Delsarte–Yudin bounds for 45 pure states on ℂP² with the Riesz repulsion 1/√r

N = 45 pure states of a system with 3 levels act as classical particles. Unit vectors x and y have the distance r = √(1 − |⟨x,y⟩|²). The energy E sums 1/√r over all 990 pairs, and E₀ is its minimum.

Bounds are rounded outwards (lower ones down, upper ones up). Gaps come from the printed bounds, and shares of the gap are rounded so that they add up.

With t = |⟨x,y⟩|², a pair has f(t) = 1/(1 − t)^(1/4). The zonal polynomials of ℂP² are P₁ = (3t − 1)/2, P₂ = (10t² − 8t + 1)/3, P₃ = (35t³ − 45t² + 15t − 1)/4, P₄ = (126t⁴ − 224t³ + 126t² − 24t + 1)/5, P₅ = (462t⁵ − 1050t⁴ + 840t³ − 280t² + 35t − 1)/6, … By the addition theorem, each structure factor S_k = 1 + (2/45) Σ_pairs P_k(t) is a sum of squares. For h = Σ c_k P_k,
E = 1012.5 c₀ − 22.5 h(1) + Σ_pairs (f − h) + 22.5 Σ_(k≥1) c_k S_k,
so E₀ ≥ 1012.5 c₀ − 22.5 h(1) if h ≤ f and c₁, c₂, … ≥ 0.

Where should h touch f? The uniform moments are ⟨t^j⟩ = 1/3, 1/6, 1/10, 1/15, 1/21, … If S₁ to S_m vanished, a particle's 44 partners would have Σ t^j = 45⟨t^j⟩ − 1 = 14, 13/2, 7/2, 2, 8/7, … up to j = m. Rule m, the Gauss or Radau quadrature for these sums, puts w partners at each root t of a polynomial. As f's derivatives are nonnegative, its Hermite interpolant there is an h ≤ f. Each has c_k ≥ 0, and proves E₀ ≥ 22.5 Σ w f. The last column is the rule's own 1 + Σ w P_(m+1)(t), which no real configuration can make negative. All entries are calculated from the unrounded t and w.
m | polynomial | t (w) | f(t) | lower bound | S_(m+1)
1 | 22t − 7 | 7/22 (44) | 1.100 | 1089.4 | −6.8
2 | t(28t − 13) | 0 (13.85), 13/28 (30.15) | 1.000, 1.169 | 1104.57 | −4.2
3 | 40t² − 28t + 3 | 0.132 (25.21), 0.568 (18.79) | 1.036, 1.233 | 1109.124 | −0.95
4 | t(9t² − 7t + 1) | 0 (4.5), 0.189 (23.15), 0.589 (16.35) | 1.000, 1.054, 1.249 | 1109.577 | 1.8
At m = 5, 21t³ − 3t² − 7t + 1 has a root outside (0, 1). Rule 4 has S₆ = 3.0, S₇ = −1.3, S₈ = 1.4, S₉ = 1.1, S₁₀ = 1.3.

For an explicit h of degree 4, round the nodes to 0, 0.2, 0.2, 0.6, 0.6 (doubled where h is tangent). Calculated unrounded and shown to 6 decimals, f's divided differences are
order 0: 1, 1.057371, 1.057371, 1.257433, 1.257433
order 1: 0.286856, 0.330429, 0.500155, 0.785896
order 2: 0.217861, 0.424317, 0.714351
order 3: 0.344094, 0.725085
order 4: 0.634985
h = 1 + 0.286856t + 0.217861t(t − 0.2) + 0.344094t(t − 0.2)² + 0.634985t(t − 0.2)²(t − 0.6)
= 1 + 0.241808t + 0.258019t² − 0.290892t³ + 0.634985t⁴
= 1.136849 + 0.375979 P₁ + 0.210128 P₂ + 0.095768 P₃ + 0.025198 P₄.
Here f − h = t(t − 0.2)²(t − 0.6)² f⁽⁵⁾(ξ)/120 ≥ 0, h(1) = 1.84392 and E₀ ≥ 1109.57.

Rule 4 violates S₇ ≥ 0. Linear programs go further, with h ≤ f proved in interval arithmetic.
degree | k > 4 held at S_k ≈ 0 | nearest shells t (w) with w ≥ 0.01, uncertified | lower bound | next S_k ≤ −0.002 (k ≤ 18) | seconds
7 | 7 | 0.043 (8.5), 0.215 (19.63), 0.593 (15.86) | 1109.6134 | – | 0.03

The best of 1000 numerical descents has, numerically, 3 kinds of site (27 + 9 + 9), with t from 0.024 to 0.629. Its verified energy gives 1109.6134 ≤ E₀ ≤ 1109.7111. Random positions average 1131.43, so the correlation energy (the amount that the upper bound saves) is 21.72. Relative to the correlation energy, the gap is 94% at degree 1, 24% at 2, 2.7% at 3, 0.62% at 4 and 0.45% at 7.

Of the remaining gap of 0.0977, Σ (f − h) supplies 73.8% (all shares are uncertified, and from unrounded values). Here the trial's pairs are assigned to the relaxed optimum's nearest shell in t:
r | partners, relaxed | partners, trial | share of gap
0.638 | 15.9 | 16.8 | 56.5%
0.886 | 19.6 | 14.8 | 12.5%
0.978 | 8.50 | 12.4 | 4.8%
The S_k supply 26.2%. Forbidding P_k at degree 7 adds the last column to the relative gap. A 0 means zero within the solvers' tolerance.
k | c_k | relaxed S_k | trial S_k | share of gap | loss
1 | 0.375 | 0 | 0 | 0% | 446%
2 | 0.208 | 0 | 2.5×10⁻⁵ | 0.1% | 78%
3 | 0.0931 | 0 | 0.0013 | 2.7% | 22%
4 | 0.0240 | 0 | 0.0046 | 2.6% | 1.7%
5 | 0 | 2.0 | 2.4 | 0% | 0
6 | 0 | 2.2 | 1.4 | 0% | 0
7 | 0.00158 | 0 | 0.57 | 20.8% | 0.16%

No slack term can exceed the gap, so a ground state has every r ≥ 0.35 (by interval bounds on the last f − h; the trial's least is 0.609) and S₁ ≤ 0.0977/(22.5c₁) ≤ 0.012.